The best shape of cluster for the Hubbard model on the hyperhoneycomb lattice at n = 3/4

Spin-½ electrons move on an infinite three-dimensional lattice with sites A, B, C and D in each cell. Each cell's bonds, with the far end's cell offset in brackets, are of two types:
  α (zigzag chains): A–B, C–D, B–A(1,0,0), D–C(0,1,0)
  β (between chains): B–C, D–A(0,0,1)
Each site has three bonds.

  H = −Σ_bonds t T_ij + Σ_sites U d_i,

with T_ij = Σ_σ (c†_iσ c_jσ + h.c.), n_i = n_i↑ + n_i↓ and d_i = n_i↑ n_i↓. Here t = 1 and U = 4. There are n = 3/4 electrons per site, or 3 per cell, and e is the ground-state energy per site.

Which of these clusters of five sites gives the highest lower bound on e? Sites are named by position, so B100 is site B of cell (1,0,0).
  (a) A000 B000 A100 B100 C100
  (b) A000 B000 C000 A100 B100
  (c) A000 B000 C000 D000 C010
  (d) A000 B000 C000 D000 A001
  (e) A000 B000 C000 D000 A100
  (f) A001 B001 C001 D100 A101
  (g) B000 C000 D000 B010 C010

Bounds are rounded outwards (lower ones down, upper ones up). Gaps come from the printed numbers.

Averaging a ground state over the lattice's symmetries keeps its energy and gives equivalent terms equal means. All sites are equivalent. So if a cluster operator h has the same total coefficient, for each type of term, as one cell of H − μ Σ n_i, then 4e − 3μ = ⟨h⟩, which is at least the lowest level λ of h over all sectors of particle number and Sᶻ. Each bound has its own best μ, and a cluster's means refer to a mixture of the lowest states of h with the right density. A cell has four α bonds and two β bonds, so with the sites numbered as listed, equal weights are:
cluster | bonds | shape | weight of a bond (α, β) | of a site
(a) | α 12 23 34, β 45 | path | 4/3, 2 | 4/5
(b) | α 12 24 45, β 23 | tree | 4/3, 2 | 4/5
(c) | α 12 34 45, β 23 | path | 4/3, 2 | 4/5
(d) | α 12 34, β 23 45 | path | 2, 1 | 4/5
(e) | α 12 25 34, β 23 | tree | 4/3, 2 | 4/5
(f) | α 12 25, β 23 45 | tree | 2, 1 | 4/5
(g) | α 23 35, β 12 45 | path | 2, 1 | 4/5

Upper bounds come from trial states. Uncorrelated sites, filled at random so as to minimize just the on-site terms, have energy 0. A Hartree–Fock state in a doubled cell (local spins up to 0.26, hardly any net spin, densities that differ by up to 0.13 on equivalent sites) gives e ≤ −0.8564. Separate rods holding 5/6 of the bonds, in matrix-product states of bond dimension 120, give e ≤ −0.8406. A gap is the distance from a lower bound to −0.8564, relative to the energy 0.8564 gained over the uncorrelated sites.

Each bound is at its best μ. N lists the particle numbers in one optimal mixture, with uncertified probabilities.
cluster | equal weights | optimized weights | gap | N | seconds
(a) | −1.5487 | −1.4637 | 71% | 3 (0.25), 4 (0.75) | 0.2
(b) | −1.4517 | −1.2804 | 50% | 3 (0.25), 4 (0.75) | 0.3
(c) | −1.5090 | −1.4403 | 68% | 3 (0.25), 4 (0.75) | 0.2
(d) | −1.5901 | −1.4822 | 73% | 3 (0.25), 4 (0.75) | 0.2
(e) | −1.3960 | −1.2778 | 49% | 3 (0.25), 4 (0.75) | 0.2
(f) | −1.4125 | −1.2785 | 49% | 3 (0.25), 4 (0.75) | 0.3
(g) | −1.4964 | −1.4414 | 68% | 3 (0.25), 4 (0.75) | 0.2

Cluster (e) is best either way. Reweighting helps (b) most, by 0.1713.

The weights of (d), at μ = −0.32, round to
  h = −1.7 T_12 − 2.3 T_34 − 1.69 T_23 − 0.31 T_45 + 1.87 d_1 + 4.8 d_2 + 5.75 d_3 + 3.42 d_4 + 0.16 d_5 + 0.43 n_1 + 0.13 n_2 + 0.18 n_3 + 0.42 n_4 + 0.12 n_5.
With 0, 1, 2, … electrons the lowest levels are about 0.00, −2.83, −4.71, −4.970, −4.968, −4.61, −4.08, −0.64, 3.68, 10.38, 18.56. The proved minimum gives e ≥ [−4.9705 − 0.32 × 3]/4 ≥ −1.4827. A separate certificate, not shown, has less rounded coefficients, and its own minimum over all particle numbers gives −1.4822.

For (e), at μ = 0.46, h is the sum over rows of the coefficient times the average of the operators.
operators | equal share | mean at equal shares (uncertified) | optimized coefficient, rounded
T_ij on α bonds, total −4:
  T_12, T_25 | 2/3 | 1.05 | −3.62
  T_34 | 1/3 | 1.37 | −0.38
d_i, total 16:
  d_1, d_5 | 2/5 | 0.02 | 3.4
  d_2 | 1/5 | 0.13 | 9.5
  d_3 | 1/5 | 0.14 | 2.7
  d_4 | 1/5 | 0.07 | 0.4
n_i, total −1.84:
  n_1, n_5 | 2/5 | 0.60 | −0.66
  n_2 | 1/5 | 0.84 | −0.98
  n_3 | 1/5 | 0.89 | −0.27
  n_4 | 1/5 | 0.81 | 0.07
The terms that leave no choice add −2 T_23.
The levels are about 0.00, −3.92, −6.26, −6.490, −6.492, −6.38, −5.64, −4.45, −2.66, 2.48, 12.32. The proved minimum gives e ≥ [−6.4918 + 0.46 × 3]/4 ≥ −1.2780. A separate certificate with less rounded coefficients gives −1.2778. Equal weights let ⟨T_34⟩ exceed ⟨T_12⟩ by 0.32, and the optimum brings both to about 1.06.

The gap 0.4214 of (e) splits among the terms of H by the difference of their uncertified means:
term | coefficient per site | mean in the bound | in the best trial state | part of the gap
T_ij on α bonds | −1 | 1.05693 | 0.79131 | 0.2656
T_ij on β bonds | −0.5 | 0.99225 | 0.95244 | 0.0199
d_i | 4 | 0.06882 | 0.10278 | 0.1358
These approximate parts add up to 0.4213.

Two shapes can share H, each adding its own λ. Pairing (e) with (b) gives −1.2769, and pairing it with (a), (c), (d), (f) or (g) gains nothing at this precision.

Result: −1.2769 ≤ e ≤ −0.8564, a gap of 49%. The lower bound comes from pairing (e) with (b), by a separate certificate that is not shown.

With U set to zero, the optimized bounds become (a) −1.8860, (b) −1.6747, (c) −1.8688, (d) −1.9044, (e) −1.6729, (f) −1.6729 and (g) −1.8701, so now (e) and (f) tie for best.